A two-dimensional exciton in a trap: a moment bootstrap for the energy, and which identities to add

Particles 1 and 2 move in the xy plane with masses 1 and 1 and charges −1 and 1, around a fixed centre. The distances of 1 and 2 from the centre are a and b, and from each other u. Throughout, ∇² stands for Σ∇ᵢ²/mᵢ and ∇f·∇g for Σ∇ᵢf·∇ᵢg/mᵢ, summed over the moving particles. Harmonic traps of frequencies 1.5 and 3 pull 1 and 2 towards the centre. E is the ground-state energy. In units with ħ = 1, in which the Coulomb energy of unit charges at unit distance is 1,
  H = −∇²/2 + V, with V = −1/u + 9a²/8 + 9b²/2.
A large variational calculation gives E ≈ 2.27590 (computed). The task is to prove a lower bound without a basis set.

The configurations are |a − b| ≤ u ≤ a + b. The cosines of the triangle's angles at 1, 2 and the centre are c₁ = (a² + u² − b²)/(2au), c₂ = (b² + u² − a²)/(2bu) and c = (a² + b² − u²)/(2ab). The lowest state is unique and has no nodes, so it is a function of a, b and u. With Δ = ∇²,
  |∇a|² = 1, |∇b|² = 1, |∇u|² = 2, ∇a·∇b = 0, ∇a·∇u = c₁, ∇b·∇u = c₂, Δa = 1/a, Δb = 1/b, Δu = 2/u.

Let ψ be the lowest state, ⟨X⟩ the mean of X with weight |ψ|², and g = ∇ ln ψ. For any function f, ⟨f(H − E)⟩ = 0, which after integrating by parts reads
  ⟨f|g|²/2 + f(V − E) − Δf/4⟩ = 0.
For any vector field Y, integrating by parts gives
  ⟨Y·g + div Y/2⟩ = 0,
where div(h∇v) = ∇h·∇v + hΔv. Here Y and ∇f must stay bounded near the charges, have no jumps, and grow at most like a power, so that no boundary term is left. The bootstrap keeps a few of these identities, forgets that they come from a wave function, and allows any probability distribution of the configuration and of g that satisfies them. The bound is the lowest energy of any allowed distribution. An identity that this distribution already satisfies can't improve it alone. One that it violates may not either, if other distributions tie with it. To prove a bound, add the identities with multipliers, so that f and Y become sums, and κ multiplies the virial theorem, ⟨|g|²/2 − V′/2⟩ = 0, where V′ is the derivative of V with respect to a dilation, which multiplies each term by its degree in length. Completing the square in g gives
  ⟨f(V − E) − κV′/2 − Δf/4 + div Y/2 − |Y|²/(2(f + κ))⟩ ≤ 0, provided that f ≥ 0 and f + κ ≥ 0.
So if the function in these brackets is nowhere negative with E₀ in place of E, then (E − E₀)⟨f⟩ ≥ 0, and E ≥ E₀. “Proved” means that this was verified rigorously for all configurations by Bernstein subdivision. Proved bounds are rounded down, and the gaps and their percentages come from the bounds and E as printed. Limits are for ε → 0⁺, and a vanishing probability can still add to a mean that is large there. The distributions are rounded, so they meet even the kept identities only to within about 3% of their terms.

Each round scans a list of 30 simple identities for single additions, taking each f with its matching Y. It also looks for groups, by adding all the identities up to some degree and, if they gain, dropping the least useful in turn. It sets aside additions that gain too little, are numerically doubtful, or would bring more than 8 new identities or 20 in all. Of the rest it keeps the one with the largest estimate of ln(old gap/new gap)/(n + 1), even if another has a better bound. Here n is the number of identities added, and the gap is to the computed E. Any other additions shown are picked afterwards, and only if their bounds are worse and don't nearly tie. The tests on the distributions also come afterwards, and play no part in the choice.

Start with (1), (2), (3) and (4):
  (1) f = 1: ⟨|g|²⟩/2 − ⟨1/u⟩ + 9⟨a²⟩/8 + 9⟨b²⟩/2 − E = 0.
  (2) Y = ∇a: ⟨∇a·g⟩ + ⟨1/a⟩/2 = 0.
  (3) Y = ∇b: ⟨∇b·g⟩ + ⟨1/b⟩/2 = 0.
  (4) Y = ∇u: ⟨∇u·g⟩ + ⟨1/u⟩ = 0.
With f = 1 and Y = 0.3∇a + 0.6∇b + ∇u, E ≥ −0.2 is proved, which leaves a gap of 2.5 to the computed E.
The allowed distribution with the lowest energy is about this one (computed), which no wave function has:
  probability 1 at a = 0.39, b = 0.32, u = 0.71 (in line on opposite sides of the centre), with g = −0.3∇a − 0.6∇b − ∇u
  probability 1.4ε at a = 0.5 + ε, b = 0.5, u = ε (particles 1 and 2 together), with g = −0.3∇a − 0.6∇b − ∇u

Round 1. Some of the candidate identities, tested on this distribution with E = −0.2:
  (5) Y = u∇u: ⟨u∇u·g⟩ + 2 = 0.
    Here the left side is −2.06 + 2.00 ≈ −0.06.
  (6) Y = b∇b: ⟨b∇b·g⟩ + 1 = 0.
    Here the left side is −0.51 + 1.00 ≈ 0.49.
  (7) Y = a∇a: ⟨a∇a·g⟩ + 1 = 0.
    Here the left side is −0.51 + 1.00 ≈ 0.49.
  (8) The virial theorem, from ⟨[H, G]⟩ = 0 for the generator G of dilations: ⟨|g|²⟩/2 − ⟨1/u⟩/2 − 9⟨a²⟩/8 − 9⟨b²⟩/2 = 0.
    Here the left side is 2.13 − 1.40 − 0.17 − 0.46 ≈ 0.10.
  (9) f = u: ⟨u|g|²⟩/2 − ⟨1/u⟩/2 − 1 + 9⟨a²u⟩/8 + 9⟨b²u⟩/2 − E⟨u⟩ = 0.
    Here the left side is 1.51 − 1.40 − 1.00 + 0.12 + 0.33 + 0.14 ≈ −0.30.
  (10) Y = u∇a: ⟨u∇a·g⟩ + ⟨u/a⟩/2 + ⟨c₁⟩/2 = 0.
    Here the left side is −0.923 + 0.910 + 0.500 ≈ 0.487.
  (11) Y = u∇b: ⟨u∇b·g⟩ + ⟨u/b⟩/2 + ⟨c₂⟩/2 = 0.
    Here the left side is −1.14 + 1.11 + 0.50 ≈ 0.47.
  (12) Y = b∇a: ⟨b∇a·g⟩ + ⟨b/a⟩/2 = 0.
    Here the left side is −0.416 + 0.410 ≈ −0.006.
Adding identities to those kept so far would give (computed):
  (5), (6) and (7): E ≥ 2.01
  (7): E ≥ 0.24
  (8): no gain (meaning under about 1% of what is left to gain)
  (5), (9), (10) and (11): E ≥ 0.36
  (12): no gain
Keep (5), (6) and (7). Leaving one of them out would give, for example (computed):
  (5) and (6) alone: E ≥ 1.12
  (5) and (7) alone: E ≥ 0.65
With f = 1 and Y = 1.63a∇a + 2.71b∇b + (1 − 0.43u)∇u, E ≥ 2 is proved, which leaves a gap of 0.28.
The allowed distribution with the lowest energy is about this one (computed), which no wave function has:
  probability 0.577 at a = 0.297, b = 0.394, u = 0.691 (in line on opposite sides of the centre), with g = −0.484∇a − 1.07∇b − 0.703∇u
  probability 0.21 at a = 0.696, b = 0.803, u = 0.107 (in line on the same side of the centre), with g = −1.13∇a − 2.18∇b − 0.954∇u
  probability 0.15 at a = 1.03, b = 0.081, u = 1.111 (in line on opposite sides of the centre), with g = −1.68∇a − 0.22∇b − 0.522∇u
  probability 0.044 at a = 0.55, b = 0.28, u = 0.83 (in line on opposite sides of the centre), with g = −0.897∇a − 0.759∇b − 0.643∇u
  probability 0.01 at a = 4.3, b = 1.3, u = 3 (in line on the same side of the centre), with g = −7.01∇a − 3.52∇b + 0.29∇u
  probability 0.009 at a = 2.4, b = 0.4, u = 2 (in line on the same side of the centre), with g = −3.91∇a − 1.1∇b − 0.14∇u

Round 2. Some of the candidate identities, tested on this distribution with E = 2:
  (13) Y = a∇b: ⟨a∇b·g⟩ + ⟨a/b⟩/2 = 0.
    Here the left side is −1.10 + 1.35 ≈ 0.25.
  (9) as above.
    Here the left side is 2.60 − 1.50 − 1.00 + 1.00 + 0.60 − 1.34 ≈ 0.36.
  (14) f = u²: ⟨u²|g|²⟩/2 − 2 − ⟨u⟩ + 9⟨a²u²⟩/8 + 9⟨b²u²⟩/2 − E⟨u²⟩ = 0.
    Here the left side is 4.20 − 2.00 − 0.67 + 2.37 + 0.93 − 1.24 ≈ 3.59.
  (15) Y = au∇a: ⟨au∇a·g⟩ + ⟨u⟩ + ⟨ac₁⟩/2 = 0.
    Here the left side is −1.59 + 0.67 + 0.13 ≈ −0.79.
  (16) Y = u²∇u: ⟨u²∇u·g⟩ + 3⟨u⟩ = 0.
    Here the left side is −1.83 + 2.02 ≈ 0.19.
  (17) f = a: ⟨a|g|²⟩/2 − ⟨1/a⟩/4 − ⟨a/u⟩ + 9⟨a³⟩/8 + 9⟨ab²⟩/2 − E⟨a⟩ = 0.
    Here the left side is 3.05 − 0.62 − 1.81 + 1.32 + 0.90 − 1.12 ≈ 1.72.
  (18) Y = a∇u: ⟨a∇u·g⟩ + ⟨a/u⟩ + ⟨c₁⟩/2 = 0.
    Here the left side is −1.66 + 1.81 + 0.29 ≈ 0.44.
  (11) as above.
    Here the left side is −1.08 + 1.65 + 0.48 ≈ 1.05.
  (10) as above.
    Here the left side is −1.17 + 0.81 + 0.29 ≈ −0.07.
Adding identities to those kept so far would give (computed):
  (13): no gain
  (13), (17) and (18): no gain
  (11): no gain
  (9), (14), (15) and (16): E ≥ 2.195
  (10): no gain
Keep (9), (14), (15) and (16). Leaving one of them out would give, for example (computed):
  (9), (14) and (15) alone: E ≥ 2.082
  (9), (14) and (16) alone: E ≥ 2.085
With f = 1 − 0.17u + 0.07u² and Y = (1.82a − 0.35au)∇a + 2.62b∇b + (0.919 − 0.665u + 0.22u²)∇u, E ≥ 2.192 is proved, which leaves a gap of 0.084.
The allowed distribution with the lowest energy is about this one (computed), which no wave function has:
  probability 0.405 at a = 0.98, b = 0.216, u = 0.794 (27° apart as seen from the centre), with g = −1.66∇a − 0.622∇b − 0.583∇u
  probability 0.36 at a = 0.38, b = 0.56, u = 0.18 (in line on the same side of the centre), with g = −0.687∇a − 1.51∇b − 0.83∇u
  probability 0.17 at a = 0.39, b = 0.92, u = 1.31 (in line on opposite sides of the centre), with g = −0.59∇a − 2.69∇b − 0.47∇u
  probability 0.065 at a = 0.62, b = 0.19, u = 0.81 (in line on opposite sides of the centre), with g = −1.05∇a − 0.548∇b − 0.578∇u
  probability 0.36ε at a = ε, b = 1 + ε, u = 1 (particle 1 at the centre, in line on the same side of the centre), with g = −2.91∇b − 0.53∇u

Round 3. Some of the candidate identities, tested on this distribution with E = 2.192:
  (19) f = b²: ⟨b²|g|²⟩/2 − 1 − ⟨b²/u⟩ + 9⟨a²b²⟩/8 + 9⟨b⁴⟩/2 − E⟨b²⟩ = 0.
    Here the left side is 1.16 − 1.00 − 0.76 + 0.06 + 0.71 − 0.61 ≈ −0.44.
  (20) Y = b²∇u: ⟨b²∇u·g⟩ + ⟨b²/u⟩ + ⟨bc₂⟩ = 0.
    Here the left side is −0.937 + 0.764 + 0.298 ≈ 0.125.
  (21) Y = au∇u: ⟨au∇u·g⟩ + 2⟨a⟩ + ⟨uc₁⟩/2 = 0.
    Here the left side is −1.24 + 1.28 + 0.26 ≈ 0.30.
  (22) Y = ab∇u: ⟨ab∇u·g⟩ + ⟨ab/u⟩ + ⟨ac₂⟩/2 + ⟨bc₁⟩/2 = 0.
    Here the left side is −0.666 + 0.590 − 0.042 + 0.027 ≈ −0.091.
  (11) as above.
    Here the left side is −0.96 + 1.06 + 0.13 ≈ 0.23.
  (12) as above.
    Here the left side is −0.353 + 0.700 ≈ 0.347.
  (8) as above.
    Here the left side is 3.10 − 1.36 − 0.55 − 1.25 ≈ −0.06.
Adding identities to those kept so far would give (computed):
  (19), (20), (21) and (22): E ≥ 2.220
  (11): no gain
  (12): E ≥ 2.197
  (8): no gain
Keep (19), (20), (21) and (22). Leaving one of them out would give, for example (computed):
  (19), (20) and (21) alone: E ≥ 2.206
  (19), (20) and (22) alone: E ≥ 2.202
With f = 1 − 0.12u + 0.008b² + 0.06u² and Y = (0.006 + 1.92a − 0.4au)∇a + (0.005 + 2.71b)∇b + (0.94 − 0.744u − 0.1ab + 0.1au + 0.11b² + 0.25u²)∇u, E ≥ 2.218 is proved, which leaves a gap of 0.058.
The allowed distribution with the lowest energy is about this one (computed), which no wave function has:
  probability 0.334 at a = 0.832, b = 0.58, u = 0.636 (50° apart as seen from the centre), with g = −1.46∇a − 1.66∇b − 0.641∇u
  probability 0.23 at a = 0.86, b = 0.11, u = 0.97 (in line on opposite sides of the centre), with g = −1.41∇a − 0.32∇b − 0.563∇u
  probability 0.23 at a = 0.197, b = 0.424, u = 0.343 (53° apart as seen from the centre), with g = −0.369∇a − 1.19∇b − 0.757∇u
  probability 0.12 at a = 0.4, b = 0.52, u = 0.12 (in line on the same side of the centre), with g = −0.763∇a − 1.43∇b − 0.878∇u
  probability 0.05 at a = 0.87, b = 0.9, u = 1.77 (in line on opposite sides of the centre), with g = −1.08∇a − 2.49∇b − 0.58∇u
  probability 0.036 at a = 0.16, b = 1.26, u = 1.1 (in line on the same side of the centre), with g = −0.25∇a − 3.59∇b − 0.63∇u
  probability 0.27ε² at a = ε, b = ε + ε², u = ε² (both at the centre, in line on the same side of the centre), with g = −0.006∇a − 0.005∇b − 0.94∇u

Round 4. Some of the candidate identities, tested on this distribution with E = 2.218:
  (18) as above.
    Here the left side is −1.71 + 1.20 + 0.16 ≈ −0.35.
  (11) as above.
    Here the left side is −1.18 + 1.37 + 0.33 ≈ 0.52.
  (8) as above.
    Here the left side is 3.17 − 1.38 − 0.53 − 1.29 ≈ −0.03.
  (10) as above.
    Here the left side is −0.997 + 0.650 + 0.162 ≈ −0.185.
Adding identities to those kept so far would give (computed):
  (18): E ≥ 2.229
  (11): E ≥ 2.224
  (8): no gain
  (10): no gain
Keep (18). With f = 1 − 0.1u + 0.01b² + 0.064u² and Y = (0.0093 + 1.88a − 0.3au)∇a + (0.0014 + 2.744b)∇b + (0.959 − 0.05a − 0.714u − 0.06ab + 0.08au + 0.14b² + 0.26u²)∇u, E ≥ 2.227 is proved, which leaves a gap of 0.049.
One more round was tried, but did not end in a better proved bound.

With 16 identities, the gap is 2.0% of the first one.